Local energies for the Bose–Hubbard model on a pentagon

The bonds ⟨ij⟩ are 1–2, 1–5, 2–3, 3–4, 4–5. N bosons have H = −Σ t(bᵢ†bⱼ + bⱼ†bᵢ) + Σ U nᵢ(nᵢ − 1)/2. Enclose the lowest eigenvalue E₀ for
  (a) N = 3; t = 2; U = 3
  (b) N = 3; t = 1; U = 6
  (c) N = 3; t = 1; U = 3

Bounds are rounded outwards (lower ones down, upper ones up). Percentages come from the rounded numbers as printed.

(a) Use the symmetric wavefunction ψ of the N positions, labelled by the sites' occupations. A hop from a site with n bosons then carries a factor n. No off-diagonal element is positive, so by Perron–Frobenius some ground state is nonnegative and has every symmetry. Up to the site permutations (1 2 3 4 5) and (1 2)(3 5), the amplitudes (with their weights) are ψ₁ on 30000 (5), ψ₂ on 21000 (30), ψ₃ on 20100 (30), ψ₄ on 11100 (30), ψ₅ on 11010 (30). The weight w counts the configurations that share an amplitude, times N!/Π nᵢ!. H is symmetric for the squared norm Σ wψ², and ⟨H⟩ = Σ wψ(Hψ)/Σ wψ². On the amplitudes, H acts as
  (Hψ)₁ = 9ψ₁ − 12ψ₂
  (Hψ)₂ = −2ψ₁ − ψ₂ − 2ψ₃ − 4ψ₄
  (Hψ)₃ = −2ψ₂ + ψ₃ − 4ψ₄ − 4ψ₅
  (Hψ)₄ = −4ψ₂ − 4ψ₃ − 4ψ₅
  (Hψ)₅ = −4ψ₃ − 4ψ₄ − 4ψ₅
The row sums are −3, −9, −9, −12, −12, so E₀ ≥ −12 (Gershgorin).

For any positive ψ, the lowest level is a weighted average of the entry-by-entry ratios Hψ/ψ, as the overlap of ψ with that nonnegative ground state shows. So the least ratio is a lower bound (Barta), while ⟨H⟩ is an upper bound. ψ = (3, 4, 4, 5, 5) gives Hψ = (−21, −38, −44, −52, −56), with ratios −7, −9.5, −11, −10.4, −11.2. The least gives E₀ ≥ −56/5 = −11.2, and ⟨H⟩ = (−315 − 4560 − 5280 − 7800 − 8400)/(45 + 480 + 480 + 750 + 750) = −1757/167 ≤ −10.5209.

ψ = (7, 11, 14, 16, 18) gives Hψ = (−69, −117, −144, −172, −192), with ratios of about −9.86, −10.64, −10.29, −10.75, −10.67. The least gives E₀ ≥ −43/4 = −10.75, and ⟨H⟩ = (−2415 − 38610 − 60480 − 82560 − 103680)/(245 + 3630 + 5880 + 7680 + 9720) ≤ −10.5963.

ψ = (28, 45, 56, 66, 74) gives Hψ = (−288, −477, −594, −700, −784), with ratios of about −10.29, −10.6, −10.61, −10.61, −10.59. The least gives E₀ ≥ −297/28 ≥ −10.6072, and ⟨H⟩ = (−40320 − 643950 − 997920 − 1386000 − 1740480)/(3920 + 60750 + 94080 + 130680 + 164280) ≤ −10.5985.

Hence −10.6072 ≤ E₀ ≤ −10.5985, a gap of 0.082% of the trial energy's depth below the best unsymmetrized configuration (at 0). Numerically (uncertified) E₀ ≈ −10.59860, so the lower bound has 99% of the slack.

(b) Now
  (Hψ)₁ = 18ψ₁ − 6ψ₂
  (Hψ)₂ = −ψ₁ + 4ψ₂ − ψ₃ − 2ψ₄
  (Hψ)₃ = −ψ₂ + 5ψ₃ − 2ψ₄ − 2ψ₅
  (Hψ)₄ = −2ψ₂ − 2ψ₃ − 2ψ₅
  (Hψ)₅ = −2ψ₃ − 2ψ₄ − 2ψ₅
The row sums are 12, 0, 0, −6, −6, so E₀ ≥ −6.

ψ = (1, 2, 3, 5, 6) gives Hψ = (6, −6, −9, −22, −28), with ratios of about 6, −3, −3, −4.4, −4.67. The least gives E₀ ≥ −14/3 ≥ −4.6667, and ⟨H⟩ = (30 − 360 − 810 − 3300 − 5040)/(5 + 120 + 270 + 750 + 1080) = −1896/445 ≤ −4.2606.

ψ = (2, 5, 8, 15, 20) gives Hψ = (6, −20, −35, −66, −86), with ratios 3, −4, −4.375, −4.4, −4.3. The least gives E₀ ≥ −22/5 = −4.4, and ⟨H⟩ = (60 − 3000 − 8400 − 29700 − 51600)/(20 + 750 + 1920 + 6750 + 12000) = −579/134 ≤ −4.3208.

ψ = (6, 19, 32, 60, 79) gives Hψ = (−6, −82, −137, −260, −342), with ratios of about −1, −4.32, −4.28, −4.33, −4.33. The least gives E₀ ≥ −13/3 ≥ −4.3334, and ⟨H⟩ = (−180 − 46740 − 131520 − 468000 − 810540)/(180 + 10830 + 30720 + 108000 + 187230) ≤ −4.3238.

Hence −4.3334 ≤ E₀ ≤ −4.3238, a gap of 0.22% of the trial energy's depth below the best unsymmetrized configuration (at 0). Numerically E₀ ≈ −4.32419, so the lower bound has 96% of the slack.

(c) Now
  (Hψ)₁ = 9ψ₁ − 6ψ₂
  (Hψ)₂ = −ψ₁ + ψ₂ − ψ₃ − 2ψ₄
  (Hψ)₃ = −ψ₂ + 2ψ₃ − 2ψ₄ − 2ψ₅
  (Hψ)₄ = −2ψ₂ − 2ψ₃ − 2ψ₅
  (Hψ)₅ = −2ψ₃ − 2ψ₄ − 2ψ₅
The row sums are 3, −3, −3, −6, −6, so E₀ ≥ −6.

ψ = (1, 2, 3, 4, 5) gives Hψ = (−3, −10, −14, −20, −24), with ratios of about −3, −5, −4.67, −5, −4.8. The least gives E₀ ≥ −5, and ⟨H⟩ = (−15 − 600 − 1260 − 2400 − 3600)/(5 + 120 + 270 + 480 + 750) = −63/13 ≤ −4.8461.

ψ = (4, 9, 12, 17, 20) gives Hψ = (−18, −41, −59, −82, −98), with ratios of about −4.5, −4.56, −4.92, −4.82, −4.9. The least gives E₀ ≥ −59/12 ≥ −4.9167, and ⟨H⟩ = (−360 − 11070 − 21240 − 41820 − 58800)/(80 + 2430 + 4320 + 8670 + 12000) ≤ −4.8469.

ψ = (13, 30, 43, 60, 72) gives Hψ = (−63, −146, −208, −290, −350), with ratios of about −4.85, −4.87, −4.84, −4.83, −4.86. The least gives E₀ ≥ −73/15 ≥ −4.8667, and ⟨H⟩ = (−4095 − 131400 − 268320 − 522000 − 756000)/(845 + 27000 + 55470 + 108000 + 155520) ≤ −4.8490.

Hence −4.8667 ≤ E₀ ≤ −4.8490, a gap of 0.37% of the trial energy's depth below the best unsymmetrized configuration (at 0). Numerically E₀ ≈ −4.8491, so the lower bound has over 99% of the slack.